19 free fermions in a polyomino of 13 squares

· · · A B ·
· · · C D ·
· · E F G H
I J K L · ·
· M · · · ·

A to M are unit squares. Spinless fermions fill the lowest 19 levels λₙ of the continuum −∇² in their union, which has hard walls. Bound each level and the total energy. Is Weyl's two-term formula a bound?

Bounds are rounded outwards (lower ones down, upper ones up). Gaps and percentages come from the printed numbers.

With area 13, the Li–Yau bound on the sum is 2π×19²/13 ≥ 174.4. Cutting the region into rectangles, and freeing each side that isn't entirely wall, lowers every level. A rectangle's levels are π² times the sum of (half-waves/length)² along x and y:

piece | size | hard on | levels/π²
ABCD | 2×2 | left, right, top | (1/2)² + (1/4)² = 5/16; (1/2)² + (3/4)² = 13/16; 1 + (1/4)² = 17/16; 1 + (3/4)² = 25/16; (1/2)² + (5/4)² = 29/16; too high: (3/2)² + (1/4)² = 37/16
EFKL | 2×2 | bottom | 0 + (1/4)² = 1/16; (1/2)² + (1/4)² = 5/16; 0 + (3/4)² = 9/16; (1/2)² + (3/4)² = 13/16; 1 + (1/4)² = 17/16; 0 + (5/4)² = 25/16; 1 + (3/4)² = 25/16; (1/2)² + (5/4)² = 29/16; too high: (3/2)² + (1/4)² = 37/16
GH | 2×1 | right, bottom | (1/4)² + (1/2)² = 5/16; (3/4)² + (1/2)² = 13/16; (5/4)² + (1/2)² = 29/16; too high: (1/4)² + (3/2)² = 37/16
IJ | 2×1 | left, top | (1/4)² + (1/2)² = 5/16; (3/4)² + (1/2)² = 13/16; (5/4)² + (1/2)² = 29/16; too high: (1/4)² + (3/2)² = 37/16
M | 1×1 | left, right, bottom | 1 + (1/2)² = 5/4; too high: 1 + (3/2)² = 13/4

Hard partitions raise every level:

piece | size | levels/π²
ABCDFG | 2×3 | (1/2)² + (1/3)² = 13/36; (1/2)² + (2/3)² = 25/36; 1 + (1/3)² = 10/9; (1/2)² + 1 = 5/4; 1 + (2/3)² = 13/9; 1 + 1 = 2; (1/2)² + (4/3)² = 73/36; (3/2)² + (1/3)² = 85/36; (3/2)² + (2/3)² = 97/36; 1 + (4/3)² = 25/9; (1/2)² + (5/3)² = 109/36; too high: (3/2)² + 1 = 13/4
E, H, M | 1×1 | 1 + 1 = 2; too high: 1 + 2² = 5
IJKL | 4×1 | (1/4)² + 1 = 17/16; (1/2)² + 1 = 5/4; (3/4)² + 1 = 25/16; 1 + 1 = 2; (5/4)² + 1 = 41/16; too high: (3/2)² + 1 = 13/4

Crouzeix–Raviart levels μₙ on triangles of diameter at most h give 1/λₙ ≤ 1/μₙ + (0.1893h)² (Liu). This proves λ₂₆ ≥ 34.2, which lets the Lehmann–Goerisch method turn 25 piecewise polynomial Ritz functions into lower bounds. Level by level, there are four lower bounds and two upper ones:

n | ≥ cut | ≥ enclosing 6×5 box | ≥ Liu | ≥ Lehmann | ≤ Ritz | ≤ partitioned
1 | 0.61 | 0.66 | 3.06 | 3.0994 | 3.0995 | 3.57
2 | 3.08 | 1.49 | 4.48 | 4.5272 | 4.5273 | 6.86
3 | 3.08 | 1.85 | 6.52 | 6.5930 | 6.5931 | 10.49
4 | 3.08 | 2.67 | 7.91 | 8.0769 | 8.0771 | 10.97
5 | 3.08 | 2.86 | 9.55 | 9.7035 | 9.7037 | 12.34
6 | 5.55 | 3.82 | 10.81 | 10.9725 | 10.9726 | 12.34
7 | 8.01 | 4.04 | 11.91 | 12.0678 | 12.0679 | 14.26
8 | 8.01 | 4.64 | 12.10 | 12.2460 | 12.2461 | 15.43
9 | 8.01 | 4.78 | 13.60 | 13.8343 | 13.8345 | 19.74
10 | 8.01 | 5.96 | 14.80 | 15.0265 | 15.0266 | 19.74
11 | 10.48 | 6.02 | 15.51 | 15.7475 | 15.7476 | 19.74
12 | 10.48 | 6.59 | 17.20 | 17.5160 | 17.5162 | 19.74
13 | 12.33 | 7.24 | 19.05 | 19.4451 | 19.4455 | 19.74
14 | 15.42 | 7.41 | 19.35 | 19.7392 | 19.7393 | 20.02
15 | 15.42 | 7.93 | 20.84 | 21.3071 | 21.3075 | 23.31
16 | 15.42 | 8.43 | 22.13 | 22.6481 | 22.6486 | 25.30
17 | 17.88 | 8.78 | 22.81 | 23.3086 | 23.3099 | 26.60
18 | 17.88 | 10.14 | 23.92 | 24.4087 | 24.4120 | 27.42
19 | 17.88 | 10.26 | 25.69 | 26.3290 | 26.3311 | 29.89

Below, bracketing sums the cut and partitioned columns, and the finer Liu row and the last row sum theirs. The other rows are separate runs. Rows with a polynomial degree use Lehmann–Goerisch and Ritz, on meshes that are plain or graded towards the re-entrant corners. Liu's totals are compared with the last upper bound.

method | size | total ≥ | total ≤ | gap/upper | time
bracketing | 5 and 5 pieces | 183 | 338 | 46% | –
Liu, h = 0.50 | 290 edges | 224.1 | – | 22% | 30 ms
Liu, h = 0.13 | 4904 edges | 281.2 | – | 1.9% | 0.4 s
degree 2 | 83 functions | no bound, as Ritz value 25 is 40.24 | 321.3 | – | 5 ms
degree 3 | 202 functions | 271 | 290 | 6.6% | 20 ms
degree 3, graded | 814 functions | 281.9 | 287.6 | 2.0% | 60 ms
degree 5, graded | 4076 functions | 286.5964 | 286.6061 | 0.0034% | 0.3 s

With perimeter 22, Weyl's (13λ − 22√λ)/(4π) = n − 1/2 gives 3.77, 5.37, 6.84, 8.24, 9.59, 10.9, 12.2, 13.5, 14.7, 15.9, 17.2, 18.4, 19.6, 20.8, 21.9, 23.1, 24.3, 25.5, 26.6. It is over 0.6% too high for n = 1, 2, 3, 4, 7, 8, 9, 10, 11, 12, 13, 14, 15, 16, 17, 18 and 19 and over 0.6% too low for n = 5 and 6, so it bounds the levels from neither side. Its total is 298.